Frustrating spins 1/2 on an 8-site fragment of the face-centred cubic lattice

All 8 sites have spin s = 1/2. H = Σ J Sᵢ·Sⱼ over 13 bonds:
J = 1 on 1–2, 2–6, 3–4, 4–7, 5–6, 5–7, 5–8
J = x on 2–4, 2–5, 4–5, 6–7, 6–8, 7–8
As x rises from 0, bound the first point x* at which the ground state's total spin changes.

Bounds are rounded outwards (lower ones down, upper ones up), and the intercepts and slopes of the states' lines are rounded up. Percentages come from the printed bounds.

Write H = A + xB. For x ≤ 0, Lieb–Mattis applies to the sublattices {1,3,6,7,8} and {2,4,5}, of spins 5×1/2 = 5/2 and 3×1/2 = 3/2, so S = 1. Let E be the lowest energy with S = 1, and F that of the other 4 sectors. Certified diagonalization (<0.1 s) gives, at x = 0:
S | multiplets | energy ≥ | slope ⟨B⟩ ≤
0 | 14 | −2.881 | 0.153
1 | 28 | −3.121 | 0.932
2 | 20 | −1.919 | 1.125
3 | 7 | −0.432 | 1.164
4 | 1 | 1.749 | 1.501

Split B into solvable pieces, with S(…) summing spins:
  0.5 S(2,4,5)² ≥ 0.5×(1/2)×(3/2) = 0.375
  0.5 S(6,7,8)² ≥ 0.5×(1/2)×(3/2) = 0.375
Subtract the squares' s(s+1) terms, 3×0.75 = 2.25. So B ≥ 0.375 + 0.375 − 2.25 = −1.5. By Weyl, F ≥ −2.881 − 1.5x while E's state at x = 0 gives E ≤ −3.12 + 0.932x, so x* ≥ 0.239/2.432 ≥ 0.0982.

E and F are concave, so they lie above their chords and below their states' lines ⟨A⟩ + x⟨B⟩. The spin holds while one of E's lines is under F's chords, and has changed once one of F's lines is under E's chords. A coarse scan first finds the spin changed at x = 0.5, so start there.
x = 0.5: E ≥ −2.82 with line −2.866 + 0.095x, and F ≥ −3.06 (S = 0) with line −2.69 − 0.736x.
  −3.12 + 0.932x minus F's chord is −0.239 at 0 and 0.406 at 0.5, so x* ≥ 0.5×0.239/0.645 ≥ 0.18.
  −2.69 − 0.736x minus E's chord is 0.431 at 0 and −0.238 at 0.5, so x* ≤ 0.5×0.431/0.669 ≤ 0.33.
x = 0.25: E ≥ −2.921 with line −3.081 + 0.647x, and F ≥ −2.915 (S = 0) with line −2.816 − 0.39x.
  [0, 0.25] is safe: at worst, at 0.25, −2.919 < −2.915.
  −3.081 + 0.647x minus F's chord is −0.00425 at 0.25 and 0.3025 at 0.5, so x* ≥ 0.25 + 0.25×0.00425/0.30675 ≥ 0.2534.
  −2.816 − 0.39x minus E's chord is 0.0075 at 0.25 and −0.191 at 0.5, so x* ≤ 0.25 + 0.25×0.0075/0.1985 ≤ 0.2595.
x = 0.262: E ≥ −2.9126 with line −3.0771 + 0.6283x, and F ≥ −2.9194 (S = 0) with line −2.8114 − 0.4119x.
  −3.0771 + 0.6283x minus F's chord is −0.005025 at 0.25 and 0.0069146 at 0.262, so x* ≥ 0.25 + 0.012×0.005025/0.0119396 ≥ 0.2550.
  −2.8114 − 0.4119x minus E's chord is 0.006625 at 0.25 and −0.0067178 at 0.262, so x* ≤ 0.25 + 0.012×0.006625/0.0133428 ≤ 0.2560.
x = 0.2555: E ≥ −2.9167 with line −3.0797 + 0.6385x, and F ≥ −2.9167 (S = 0) with line −2.8143 − 0.4006x.
  −3.0771 + 0.6283x minus F's chord is −0.005025 at 0.25 and 0.00013065 at 0.2555, so x* ≥ 0.25 + 0.0055×0.005025/0.00515565 ≥ 0.2553.
  −2.8143 − 0.4006x minus E's chord is 0.0000467 at 0.2555 and −0.0066572 at 0.262, so x* ≤ 0.2555 + 0.0065×0.0000467/0.0067039 ≤ 0.2556.

So 0.2553 ≤ x* ≤ 0.2556. The width is 0.12% of the lower end, and Weyl's bound reached 38% of that end. To first order in x, S = 0 would cross at (−2.881 + 3.121)/(0.932 − 0.153) ≈ 0.308. Classical spins start to cant near 0.127. Further diagonalization finds a ground state with S = 0 at x = 0.257, 0.5, 1, 1.5, 2, 3, 5 and 10.